Relaxation rate of a birth–death process with division

A count n = 0, 1, 2, … rises by one at rate b(n) = 8 + 6n (inflow + division) and falls by one at rate d(n) = 0.5n(n + 3) + 4n/(n² + 9) (recombination with an excess partner + substrate-inhibited removal). Bound the generator's gap Δ, with no cut-off on n.

Bounds are rounded outwards (lower ones down, upper ones up), and the constant B in Hardy's inequality is rounded up. Percentages come from the printed bounds.

For any observable f, the differences f(n+1) − f(n) decay under a tridiagonal matrix whose row n is −d(n), a(n) = b(n) + d(n+1), −b(n+1). Constants drop out, so its lowest level is Δ. A positive trial vector with successive ratios v(n) gives Chen's Barta-type bound Δ ≥ inf κ(n), κ = a(n) − d(n)/v(n−1) − b(n+1)v(n).
With v = 1, κ = (n⁵ − 2n⁴ + 11n³ − 62n² + 14n − 324)/[(n² + 9)(n² + 2n + 10)], and runs −3.6, −181/65, −76/39, −77/75, −22/425, 0.945, …. Its least value is at n = 0, and gives no bound.

From π(n+1)/π(n) = b(n)/d(n+1), the equilibrium π runs 0.0012, 0.0041, 0.010, 0.021, 0.037, 0.058, 0.080, 0.099, 0.112, 0.115, 0.109, 0.096, 0.079, 0.060, 0.043, 0.030, 0.019, 0.012, 0.0068, 0.0037, …, with median 9. Hardy's inequality gives Δ ≥ 1/(4B), where B is the largest product of a tail's probability and the resistance Σ1/(πb) between it and the median. From the unrounded π, the largest on each side are 0.001223 × 128.5 for n ≤ 0 and 0.2570 × 0.4159 for n ≥ 12. So Δ ≥ 1/(4 × 0.158) ≥ 1.58.

To force κ ≥ x, take p(n) = b(n+1)v(n) from the pivots p(n) = a(n) − x − b(n)d(n)/p(n−1). Long values of b, d and a are shown to five digits, but used unrounded:
n | b | d | a | p at x = 3.76, rounded down | at 3.77, up
0 | 8 | 0 | 10.4 | 6.64 | 6.63
1 | 14 | 2.4 | 255/13 | 10.795 | 10.778
2 | 20 | 73/13 | 89/3 | 15.502 | 15.477
3 | 26 | 29/3 | 40.64 | 20.667 | 20.631
4 | 32 | 14.64 | 894/17 | 26.16 | 26.111
5 | 38 | 350/17 | 983/15 | 31.866 | 31.801
6 | 44 | 413/15 | 2305/29 | 37.705 | 37.618
7 | 50 | 1029/29 | 6894/73 | 43.625 | 43.507
8 | 56 | 3244/73 | 110.4 | 49.595 | 49.432
9 | 62 | 54.4 | 127.37 | 55.6 | 55.366
10 | 68 | 7125/109 | 9447/65 | 61.633 | 61.286
11 | 74 | 5027/65 | 8380/51 | 67.696 | 67.162
12 | 80 | 4606/51 | 16402/89 | 73.803 | 72.945
13 | 86 | 9282/89 | 205.27 | 79.985 | 78.546
14 | 92 | 119.27 | 8863/39 | 86.306 | 83.784
15 | 98 | 5275/39 | 250.24 | 92.898 | 88.266
16 | 104 | 152.24 | 274.23 | 100.03 | 91.079
17 | 110 | 170.23 | 11071/37 | 108.26 | 89.855
18 | 116 | 7001/37 | 325.21 | 118.7 | 77.164
19 | 122 | 209.21 | 352.20 | 133.41 | 17.662
20 | 128 | 230.20 | 28514/75 | – | −1291.8
As p(19) ≥ b(20), continue with v = 1. Then κ(20 + j) − 3.76 ≥ (25j⁵ + 2356j⁴ + 88567j³ + 1656284j² + 15361618j + 56278200)/[25(j² + 40j + 409)(j² + 42j + 450)] ≥ 0, so Δ ≥ 3.76. The pivot −1291.8 shows that a finite block has a level at or below 3.77, so Δ ≤ 3.77.

The same two tests, with x optimized:
pivots kept | tail v | Δ ≥ | Δ ≤ | width over the best upper bound | seconds
4 | 1 | none | 5.73 | – | 0.2
8 | 1 | 1.55 | 4.57 | 80% | 0.2
12 | 1 | 3.35 | 4.07 | 19% | 0.2
15 | 1 | 3.697 | 3.87 | 4.6% | 0.2
19 | 1 | 3.7592 | 3.777 | 0.47% | 0.2
23 | 1 | 3.76299 | 3.76393 | 0.025% | 0.2
27 | 1 | 3.76313 | 3.76317 | 0.0011% | 0.2

So 3.76313 ≤ Δ ≤ 3.76317, a width of 0.0011% of the upper bound. Hardy reaches 42% of that bound. The test function n has ⟨b⟩/Var n ≈ 64.0/12.1, about 1.41 times that bound (uncertified).